Energy bounds for the spin-½ XXZ chain with nickel-mean bonds

An infinite chain has spins Sₙ of length ½ (ħ = 1). A bond of type A adds SˣₙSˣₙ₊₁ + SʸₙSʸₙ₊₁ + 0.5 SᶻₙSᶻₙ₊₁ to H, and one of type B adds 0.5 (SˣₙSˣₙ₊₁ + SʸₙSʸₙ₊₁) + 0.25 SᶻₙSᶻₙ₊₁. The letters are those of the infinite word that A → ABBB, B → A generates. Bound the ground-state energy per site, e.

Bounds are rounded outwards (lower ones down, upper ones up). Gaps come from the printed bounds.

The word begins ABBBAAAABBBABBBABBBABBBA. The letter counts transform by [[1, 1], [3, 0]], with leading eigenvalue (1 + √13)/2, so A and B have frequencies (−1 + √13)/6 and (7 − √13)/6. Counting longer words in the substituted ones gives theirs likewise. Share each term equally among the windows of three spins that hold it. H is the sum of the windows' operators, so e is at least the mean of their lowest levels.

bonds | frequency | operator | lowest level
AA | (−5 + 2√13)/9 | 0.5 (Sˣ₁Sˣ₂ + Sʸ₁Sʸ₂) + 0.25 Sᶻ₁Sᶻ₂ + 0.5 (Sˣ₂Sˣ₃ + Sʸ₂Sʸ₃) + 0.25 Sᶻ₂Sᶻ₃ | −(1 + √33)/16 ≈ −0.4215
AB | (7 − √13)/18 | 0.5 (Sˣ₁Sˣ₂ + Sʸ₁Sʸ₂) + 0.25 Sᶻ₁Sᶻ₂ + 0.25 (Sˣ₂Sˣ₃ + Sʸ₂Sʸ₃) + 0.125 Sᶻ₂Sᶻ₃ | −0.3390
BA | (7 − √13)/18 | 0.25 (Sˣ₁Sˣ₂ + Sʸ₁Sʸ₂) + 0.125 Sᶻ₁Sᶻ₂ + 0.5 (Sˣ₂Sˣ₃ + Sʸ₂Sʸ₃) + 0.25 Sᶻ₂Sᶻ₃ | −0.3390
BB | (7 − √13)/9 | 0.25 (Sˣ₁Sˣ₂ + Sʸ₁Sʸ₂) + 0.125 Sᶻ₁Sᶻ₂ + 0.25 (Sˣ₂Sˣ₃ + Sʸ₂Sʸ₃) + 0.125 Sᶻ₂Sᶻ₃ | −(1 + √33)/32 ≈ −0.2108

So e ≥ −0.3110.

On four spins equal shares give −0.3279. Shares may depend on the word, if they still add up along the chain. These optimized and rounded ones do better:

bonds | frequency | operator | lowest level
AAA | (−10 + 4√13)/27 | 0.3 (Sˣ₁Sˣ₂ + Sʸ₁Sʸ₂) + 0.1 Sᶻ₁Sᶻ₂ + 0.4 (Sˣ₂Sˣ₃ + Sʸ₂Sʸ₃) + 0.3 Sᶻ₂Sᶻ₃ + 0.3 (Sˣ₃Sˣ₄ + Sʸ₃Sʸ₄) + 0.1 Sᶻ₃Sᶻ₄ | −0.425
AAB | (−5 + 2√13)/27 | 0.3 (Sˣ₁Sˣ₂ + Sʸ₁Sʸ₂) + 0.1 Sᶻ₁Sᶻ₂ + 0.7 (Sˣ₂Sˣ₃ + Sʸ₂Sʸ₃) + 0.4 Sᶻ₂Sᶻ₃ + 0.3 (Sˣ₃Sˣ₄ + Sʸ₃Sʸ₄) + 0.15 Sᶻ₃Sᶻ₄ | −0.5527
ABB | (7 − √13)/18 | 0.1 (Sˣ₂Sˣ₃ + Sʸ₂Sʸ₃) + 0.1 (Sˣ₃Sˣ₄ + Sʸ₃Sʸ₄) + 0.05 Sᶻ₃Sᶻ₄ | −0.0782
BAA | (−5 + 2√13)/27 | 0.3 (Sˣ₁Sˣ₂ + Sʸ₁Sʸ₂) + 0.2 Sᶻ₁Sᶻ₂ + 0.7 (Sˣ₂Sˣ₃ + Sʸ₂Sʸ₃) + 0.4 Sᶻ₂Sᶻ₃ + 0.3 (Sˣ₃Sˣ₄ + Sʸ₃Sʸ₄) + 0.1 Sᶻ₃Sᶻ₄ | −0.5587
BAB | (31 − 7√13)/54 | 0.3 (Sˣ₁Sˣ₂ + Sʸ₁Sʸ₂) + 0.2 Sᶻ₁Sᶻ₂ + Sˣ₂Sˣ₃ + Sʸ₂Sʸ₃ + 0.5 Sᶻ₂Sᶻ₃ + 0.3 (Sˣ₃Sˣ₄ + Sʸ₃Sʸ₄) + 0.15 Sᶻ₃Sᶻ₄ | −0.7069
BBA | (7 − √13)/18 | 0.1 (Sˣ₁Sˣ₂ + Sʸ₁Sʸ₂) + 0.1 Sᶻ₁Sᶻ₂ + 0.1 (Sˣ₂Sˣ₃ + Sʸ₂Sʸ₃) | −0.0873
BBB | (7 − √13)/18 | 0.1 (Sˣ₁Sˣ₂ + Sʸ₁Sʸ₂) + 0.1 Sᶻ₁Sᶻ₂ + 0.3 (Sˣ₂Sˣ₃ + Sʸ₂Sʸ₃) + 0.1 Sᶻ₂Sᶻ₃ + 0.1 (Sˣ₃Sˣ₄ + Sʸ₃Sʸ₄) + 0.05 Sᶻ₃Sᶻ₄ | −0.2125

So e ≥ −0.3074.

From above, cut the chain into blocks in symmetrized ground states, so that cut bonds average to zero. For example, open blocks have ground energies −0.625 for A, −0.313 for B, −1.356 for AAA, −1.082 for AAB, −0.972 for ABB, −0.843 for BAB and −0.678 for BBB. Optimized cuts give e ≤ −0.237 for blocks of up to 2 spins, −0.256 for 4, −0.267 for 6, −0.269 for 8, −0.271 for 10, −0.272 for 12 and −0.274 for 14. With up to six, the main blocks are BBABB (43% of the spins), BAAAA (18%) and AAAAB (18%). After 8 substitutions A and B become blocks of 1159 and 508 spins that tile the chain with the frequencies of A and B. On them, matrix-product states of bond dimension 16 have energies of at most −322.70 and −140.61, so the mean energy over the mean length gives e ≤ −0.2778.

In the optimized lower bounds below, each window may pass to the next any operator on their common spins, which can beat the shares printed above. A gap is the distance to −0.2778, as a fraction of |e| ≈ 0.2778.

spins | words | equal shares | gap | optimized | gap | time
3 | 4 | −0.3110 | 12% | −0.311 | 12% | 0.2 s
4 | 7 | −0.3279 | 18% | −0.307 | 11% | 0.7 s
5 | 9 | −0.300 | 8.0% | −0.290 | 4.4% | 1 s
6 | 10 | −0.306 | 10% | −0.2878 | 3.6% | 3 s

Hence −0.2878 ≤ e ≤ −0.2778. The lower bound comes from the optimized windows of six spins in this table, by a separate certificate that is not printed.